First hole band in a continuum model of twisted bilayer WSe₂ at 3°

Take a moiré period of 6.3 nm and a mass of 0.43 mₑ, rounded so that a wave p = (h, j), in reciprocal vectors 60° apart, costs 118|p|² = 118(h² + hj + j²) meV. Summing over g = (1, 0), (−1, 1), (0, −1), and with illustrative couplings, one valley's holes see −22 Σ cos(g·r + 128°) in layer 1 and −22 Σ cos(g·r − 128°) in layer 2. Tunnelling out of layer 2 multiplies by −6 Σ exp(iq·r), over q = (−1/3, −1/3), (2/3, −1/3), (−1/3, 2/3). Bloch vector k has p = k + G + K in layer 1 and k + G − K in layer 2, with K = (1/3, 1/3). G is any reciprocal vector. With bands E₁(k) ≤ E₂(k) ≤ …, bound the first one's width W and the gap Δ = min E₂ − max E₁, and test whether the band is topological.

Bounds not marked as approximate are rounded outwards (lower ones down, upper ones up), scaled squared distances up and margins down. Percentages and bounds on W and Δ come from the printed numbers.

The potential is at least −65.4 and the tunnelling at most 18 in norm, so H ≥ 118|p|² − 83.4. Using that on the waves beyond a cutoff, in the Schur complement, gives a lower matrix to set against Ritz's. At Γ and ±K, combine each wave with its turns by 120°, which takes (1, 0) to (−1, 1), and by 240°, weighted by 1, ωᵐ and ω²ᵐ, with ω = exp(2πi/3). H conserves this rotation index m, and the waves with |p|² ≤ 1/3 give these small matrices:

k | m | layer: diagonal entry | size of coupling | lowest level ≤ | with more waves
Γ | 0 | 1: 118/3 − 22 cos 128° ≈ 52.88; 2: 118/3 − 22 cos 128° ≈ 52.88 | 12 | 40.9 | [39.2, 39.3]
Γ | 1 | 1: 118/3 − 22 cos 248° ≈ 47.57; 2: 118/3 − 22 cos 248° ≈ 47.57 | 6 | 41.6 | [38.6, 38.7]
Γ | 2 | 1: 118/3 − 22 cos 8° ≈ 17.55; 2: 118/3 − 22 cos 8° ≈ 17.55 | 6 | 11.6 | [8.6, 8.7]
K | 0 | 1: 118/3 − 22 cos 128° ≈ 52.88; 2: 0 | 6√3 | −1.9 | [−8.5, −8.4]
K | 1 | 1: 118/3 − 22 cos 8° ≈ 17.55 | – | 17.6 | [12.4, 12.5]
K | 2 | 1: 118/3 − 22 cos 248° ≈ 47.57 | – | 47.6 | [44.6, 44.7]

Inversion with the layers swapped gives −K the levels of K, with the same m. In the whole zone |k| ≤ 1/√3, and one lower matrix serves for all levels below 18 if the omitted waves lie higher:

waves | omitted waves at least | upper − lower for E₁ and E₂ at the corners
24 | 118(√(13/3) − 1/√3)² − 83.4 ≈ 184 | up to about 0.63
42 | 118(√(19/3) − 1/√3)² − 83.4 ≈ 360 | up to about 0.012

The symmetry k → −k, the rotations and a mirror with complex conjugation leave 1/12 of the zone, a triangle with corners Γ = (0, 0), M = (1/2, 0) and K = (1/3, 1/3). Cut it into cells, and let μ ≤ E₁ be the lower matrix's least eigenvalue. For any point c, μ − 118|k − c|² is concave in k, so its least value at the corners bounds the whole cell. With rounded entries, four triangles give E₁ ≥ −8.8:

corners | μ there | c | 118 × squared distance to c | least difference
Γ, M, (1/6, 1/6) | 8.6, −3.0, −0.9 | (0.35, 0) | 14.5, 2.7, 3.7 | −5.9
(1/6, 1/6), (1/3, 1/12), K | −0.9, −3.0, −8.5 | (0.32, 0.31) | 7.8, 5.8, 0.2 | −8.8
(1/3, 1/12), (5/12, 1/6), K | −3.0, −6.5, −8.5 | (0.33, 0.3) | 5.5, 1.7, 0.2 | −8.7
(1/3, 1/12), M, (5/12, 1/6) | −3.0, −3.0, −6.5 | (5/12, 1/6) | 2.5, 2.5, 0 | −6.5

From above, freeze each cell's lowest state at its centre. Its energy is convex in k, so the corners prove E₁ ≤ 12.4:

corners | frozen state's energy there
Γ, (1/4, 0), (1/12, 1/12) | 12.4, 4.8, 6.4
(1/12, 1/12), (1/4, 0), (1/6, 1/6) | 6.9, 3.5, 0.2
(1/6, 1/6), M, K | 0.2, −0.2, −7.5
(1/4, 0), M, (1/6, 1/6) | 3.5, −1.2, 0.8

E₂ is bounded from below like E₁, after adding to the lower matrix a large multiple of the projector on the centre's lowest state, which has rank one. Conversely, E₁ ≤ −8.427 at K, E₁ ≥ 8.647 at Γ and E₂ ≤ 3.179 at M, so Δ ≤ −5.468 and W ≥ 17.074. The slack is the distance to that, as a share of it. Now bisect the worst cell repeatedly, each half keeping its parent's bound if that is better. Here the corner values and distances aren't rounded.

triangles, at most | min E₁ ≥ | max E₁ ≤ | min E₂ ≥ | W ≤ | slack | time
4 | −8.6 | 12.4 | 1.3 | 21.0 | 23% | 84 ms
16 | −8.432 | 8.650 | 3.132 | 17.082 | 0.047% | 0.4 s
64 | −8.432 | 8.650 | 3.170 | 17.082 | 0.047% | 0.9 s

So 17.074 ≤ W ≤ 17.082 and −5.480 ≤ Δ ≤ −5.468 meV. The bands overlap in energy, so these bounds don't show that band 1 is separate, or decide its Chern number.

As the bias (half of which is added to layer 1, and half taken from the last layer) varies from its 0 meV, these are the lowest state's m and the least margin by which it lies below the next:

bias | Γ | K | −K
0 | 2, by 8.0 | 0, by 20 | 0, by 20
5 | 2, by 9.4 | 0, by 25 | 0, by 16
15 | 2, by 16 | 0, by 35 | 0, by 6.4
40 | 2, by 32 | 0, by 60 | 1, by 16
80 | 2, by 32 | 0, by 99 | 1, by 32

So bands 1 and 2 touch at −K between 15 and 40.